Is there a gap in a chain of 3 species with biased exchange?

Each site of an infinite chain has the states |0⟩, |1⟩, |2⟩, and H = Σhᵢ, where hᵢ acts on 2 consecutive sites as P₁ + (1/4)P₂, with orthogonal projectors on
P₁: |01⟩ − 2|10⟩
P₂: |11⟩
Bound Δ, the infimum of the positive spectrum over all finite defects and domain walls between zero-energy states.

All bounds are rounded outwards (lower ones down, upper ones up). The percentage width comes from the printed bounds.

The moves conserve the counts N(1) and N(2). Up to period 3, the repeating patterns on which no term acts are 0, 2, 02, 12, 002, 022 and 122.

Upper bounds. H maps a finite defect in such patterns only to other shapes and positions of it, and any positive level among these is at least Δ (z is the Bloch phase per step, tried at ±1). A search of hundreds of defects for low levels gave these examples:
- …000 1 000… only hops, in steps of 1. On it 5H = 5 − 2z − 2z⁻¹. At z = 1 this is 1/5.
- …222 011 222…, …222 101 222… and …222 110 222… form a closed class, which stays in place. On it 20H = [[9,−8,0], [−8,20,−8], [0,−8,21]]. Here the lowest level is at most 0.1924, a root of 400x³ − 1000x² + 661x − 93.
- …222 000011 222… belongs to a closed class of 15 shapes, which stays in place. Here the lowest level is at most 0.1624.
- …000 1 1212… reaches more than 1000 shapes. Keeping 3, 10, 40, 200, 1000 of them, always adding the narrowest neighbour (widths up to 3, 5, 10, 21, 46), and minimizing ⟨H²⟩/⟨H⟩, which ignores zero modes, gives Δ ≤ 0.384, 0.188, 0.15998, 0.159092, 0.159091.

On 3 sites, h₁+h₂ splits the strings on which it acts into connected classes:
001 010 100: [[1,−2,0], [−2,5,−2], [0,−2,4]]/5, eigenvalues 0, 3/5, 7/5
011 101 110: [[9,−8,0], [−8,20,−8], [0,−8,21]]/20, characteristic polynomial 400x³ − 1000x² + 661x − 93, eigenvalues 0.192, 0.804, 1.50
012 102 (and 1 more with this spectrum): [[1,−2], [−2,4]]/5, eigenvalues 0, 1
111: 1/2
112 (and 1 more with this spectrum): 1/4

On 4 sites, h₁+h₂+h₃ has these lowest classes:
0011 0101 0110 1001 1010 1100: [[9,−8,0,0,0,0], [−8,24,−8,−8,0,0], [0,−8,25,0,−8,0], [0,−8,0,20,−8,0], [0,0,−8,−8,36,−8], [0,0,0,0,−8,21]]/20, characteristic polynomial (100x² − 325x + 218)(400x⁴ − 1400x³ + 1597x² − 658x + 73), eigenvalues 0.173, 0.573, (65 − √737)/40, 1.14, …
0111 1011 1101 1110: [[14,−8,0,0], [−8,25,−8,0], [0,−8,25,−8], [0,0,−8,26]]/20, characteristic polynomial 1600x⁴ − 7200x³ + 11188x² − 6976x + 1443, eigenvalues 0.423, 0.823, 1.39, 1.87
0112 1012 1102 (and 1 more with this spectrum): [[9,−8,0], [−8,20,−8], [0,−8,21]]/20, characteristic polynomial 400x³ − 1000x² + 661x − 93, eigenvalues 0.192, 0.804, 1.50
0211 (and 6 more with this spectrum): 1/4

A short certificate, checked exactly, is M = {h₁,h₂} + ΣᵢΣ_P aᵢ(P) g(P) Pᵢ ≥ 0, where h = Σg(P) P:
projector | g | a₁, a₂ | g − Σa
P₁ | 1 | 11/20, 16/55 | 7/44
P₂ | 1/4 | 0, 1/11 | 7/44
The anticommutators have total weight 1 at distance 1, as in H², and farther terms commute and have products ≥ 0. So the translates of M add up to at most H² − (7/44)H, and Δ ≥ 7/44. On each class of connected states on which a term acts, M is
001 010 100: [[64,−216,176], [−216,729,−594], [176,−594,484]]/1100, eigenvalues 0 (×2), 1.16
011 101 110: [[128,−220,88], [−220,450,−295], [88,−295,348]]/550, characteristic polynomial x(12100x² − 20372x + 4623), eigenvalues 0, 0.270, 1.41
012 102: [[11,−22], [−22,44]]/100, eigenvalues 0, 11/20
111: 13/88
112: 0
201 210: [[16,−32], [−32,64]]/275, eigenvalues 0, 16/55
211: 1/44

Lower bounds. Let εₘ be the least nonzero level of m consecutive terms with open ends. Terms more than 1 apart commute, so their products are ≥ 0, and ‖h‖ ≤ 1. Squaring the block and adding its translates, as Knabe did, then gives Δ ≥ (mεₘ − 1)/(m − 1). Gosset and Mozgunov's weights j(m + 1 − j) on the terms give (ε₇ − 1/12) at m = 7. More flexibly, a semidefinite program makes Σᵢⱼhᵢhⱼ/(m − |i − j|) − γΣhᵢ/m + Y⊗1 − 1⊗Y ≥ 0 on the block, where Y acts on the excited states of m − 1 terms, within each class of strings that they connect. Over all translates Y cancels and only distant products are missing, so H² ≥ γH and Δ ≥ γ.
m | largest matrix | εₘ ≥ | in the class of | Knabe | Gosset–Mozgunov | unknowns in Y | γ | seconds
2 | 3 | 0.1923 | 011 | none | none | 2 | 0.159090 | 0.03
3 | 6 | 0.1733 | 0011 | none | none | – | not run | 0.01
4 | 10 | 0.1657 | 00011 | none | none | – | not run | 0.03
5 | 20 | 0.1623 | 000011 | none | 0.0212 | – | not run | 0.07
6 | 35 | 0.1607 | 0000011 | none | 0.0555 | – | not run | 0.2
7 | 70 | 0.1599 | 00000011 | 0.0198 | 0.0765 | – | not run | 0.6

What mattered at m = 2. Each version of that inequality is limited by a worst block state (uncertified), whose products at distance 0, 1, … add up to about the best γ, in units of its energy. With Y = 0 it has 26, 74% of its energy on successive terms, whereas Y forces equal shares.
version | % of its energy in the leading parts of h | products by distance | γ
Y = 0 | P₂: 85, P₁: 15 | 0.3644, −0.3010 | 0.0633
full | P₂: 74, P₁: 26 | 0.445, −0.286 | 0.159090

So 7/44 ≤ Δ ≤ 0.159091, a width of under 0.001% of the upper bound.